Barta's rule for hard-core bosons on a bow tie

The bonds ⟨ij⟩ are 1–2, 1–3, 2–3, 3–4, 3–5, 4–5. N bosons, at most one to a site, have H = Σ [V nᵢnⱼ + t(bᵢ†bⱼ + bⱼ†bᵢ)]. Does Barta's rule, that E₀ ≥ min Hψ/ψ for positive ψ, apply to the lowest level E₀ of the sector named? Enclose that level.
  (a) N = 2; t = 1; V = 4; even under the site swap (1 2)(4 5) and even under the site swap (1 4)(2 5)
  (b) N = 2; t = 3 on 1–2, 4–5 and 1 elsewhere; V = 8 on 1–2, 4–5 and 3 elsewhere; even under the site swap (1 2)(4 5) and even under the site swap (1 4)(2 5)
  (c) N = 2; t = 1; V = 8 on 1–2, 4–5 and 1 elsewhere; even under the site swap (1 2)(4 5) and even under the site swap (1 4)(2 5)
  (d) N = 2; t = 2; V = 3; even under the site swap (1 2)(4 5) and even under the site swap (1 4)(2 5)

Bounds are rounded outwards (lower ones down, upper ones up).

(a) The amplitudes (with their weights) are ψ₁ on 11000 (2), ψ₂ on 10100 (4), ψ₃ on 10010 (2), ψ₄ on 10001 (2). The weight w counts the configurations that share an amplitude, up to a sign. H is symmetric for the squared norm Σ wψ², and ⟨H⟩ = Σ wψ(Hψ)/Σ wψ². Now
  (Hψ)₁ = 4ψ₁ + 2ψ₂
  (Hψ)₂ = ψ₁ + 5ψ₂ + ψ₃ + ψ₄
  (Hψ)₃ = 2ψ₂ + 2ψ₄
  (Hψ)₄ = 2ψ₂ + 2ψ₃
The rule needs every off-diagonal element of H to be negative or zero. Around ψ₃ → ψ₂ → ψ₄ → ψ₃ the elements are 2, 1, 2. An odd number are positive, and changing the signs of amplitudes keeps the elements' product. So they cannot all be made negative, and the rule does not apply.

For an upper bound, ψ = (0, 0, 1, −1) has Hψ = (0, 0, −2, 2) and ⟨H⟩ = (−4 − 4)/(2 + 2) = −2. Yet (2, 3, 1, 1) goes to (14, 19, 8, 8), from which the rule would give the false E₀ ≥ 19/3.

Making every off-diagonal element negative can only lower E₀, as replacing ψ by |ψ| shows, and then the rule holds. That matrix maps (1, 2, 7, 7) to (0, −5, −18, −18), so E₀ ≥ −18/7 ≥ −2.5715. Completing squares keeps the signs:
  ⟨ψ|H + 2|ψ⟩ = (4/3)(3ψ₁ + ψ₂)² + 4(ψ₂ + ψ₃ + ψ₄)² + (68/3)ψ₂² ≥ 0,
so E₀ ≥ −2. The bounds meet, so E₀ = −2.

(b) Now
  (Hψ)₁ = 8ψ₁ + 2ψ₂
  (Hψ)₂ = ψ₁ + 6ψ₂ + ψ₃ + ψ₄
  (Hψ)₃ = 2ψ₂ + 6ψ₄
  (Hψ)₄ = 2ψ₂ + 6ψ₃
Around ψ₃ → ψ₂ → ψ₄ → ψ₃ the elements are 2, 1, 6, so again the rule does not apply.

For an upper bound, ψ = (0, 0, 1, −1) has Hψ = (0, 0, −6, 6) and ⟨H⟩ = (−12 − 12)/(2 + 2) = −6. Yet (3, 2, 1, 1) goes to (28, 17, 10, 10), from which the rule would give the false E₀ ≥ 17/2.

With its off-diagonal elements made negative, H maps (1, 2, 11, 11) to (4, −11, −70, −70), so E₀ ≥ −70/11 ≥ −6.3637. Better,
  ⟨ψ|H + 6|ψ⟩ = (4/7)(7ψ₁ + ψ₂)² + (4/3)(ψ₂ + 3ψ₃ + 3ψ₄)² + (968/21)ψ₂² ≥ 0,
so E₀ ≥ −6. The bounds meet, so E₀ = −6.

(c) Now
  (Hψ)₁ = 8ψ₁ + 2ψ₂
  (Hψ)₂ = ψ₁ + 2ψ₂ + ψ₃ + ψ₄
  (Hψ)₃ = 2ψ₂ + 2ψ₄
  (Hψ)₄ = 2ψ₂ + 2ψ₃
Around ψ₃ → ψ₂ → ψ₄ → ψ₃ the elements are 2, 1, 2, so again the rule does not apply.

For an upper bound, ψ = (0, 0, 1, −1) has Hψ = (0, 0, −2, 2) and ⟨H⟩ = (−4 − 4)/(2 + 2) = −2. Yet (3, 2, 1, 1) goes to (28, 9, 6, 6), from which the rule would give the false E₀ ≥ 9/2.

With its off-diagonal elements made negative, H maps (1, 4, 9, 9) to (0, −11, −26, −26), so E₀ ≥ −26/9 ≥ −2.8889. Better,
  ⟨ψ|H + 2|ψ⟩ = (4/5)(5ψ₁ + ψ₂)² + 4(ψ₂ + ψ₃ + ψ₄)² + (56/5)ψ₂² ≥ 0,
so E₀ ≥ −2. The bounds meet, so E₀ = −2.

(d) Now
  (Hψ)₁ = 3ψ₁ + 4ψ₂
  (Hψ)₂ = 2ψ₁ + 5ψ₂ + 2ψ₃ + 2ψ₄
  (Hψ)₃ = 4ψ₂ + 4ψ₄
  (Hψ)₄ = 4ψ₂ + 4ψ₃
Around ψ₃ → ψ₂ → ψ₄ → ψ₃ the elements are 4, 2, 4, so again the rule does not apply.

For an upper bound, ψ = (0, 0, 1, −1) has Hψ = (0, 0, −4, 4) and ⟨H⟩ = (−8 − 8)/(2 + 2) = −4. Yet (2, 3, 2, 2) goes to (18, 27, 20, 20), from which the rule would give the false E₀ ≥ 9.

With its off-diagonal elements made negative, H maps (2, 3, 7, 7) to (−6, −17, −40, −40), so E₀ ≥ −40/7 ≥ −5.7143. Better,
  ⟨ψ|H + 4|ψ⟩ = (2/7)(7ψ₁ + 4ψ₂)² + 8(ψ₂ + ψ₃ + ψ₄)² + (164/7)ψ₂² ≥ 0,
so E₀ ≥ −4. The bounds meet, so E₀ = −4.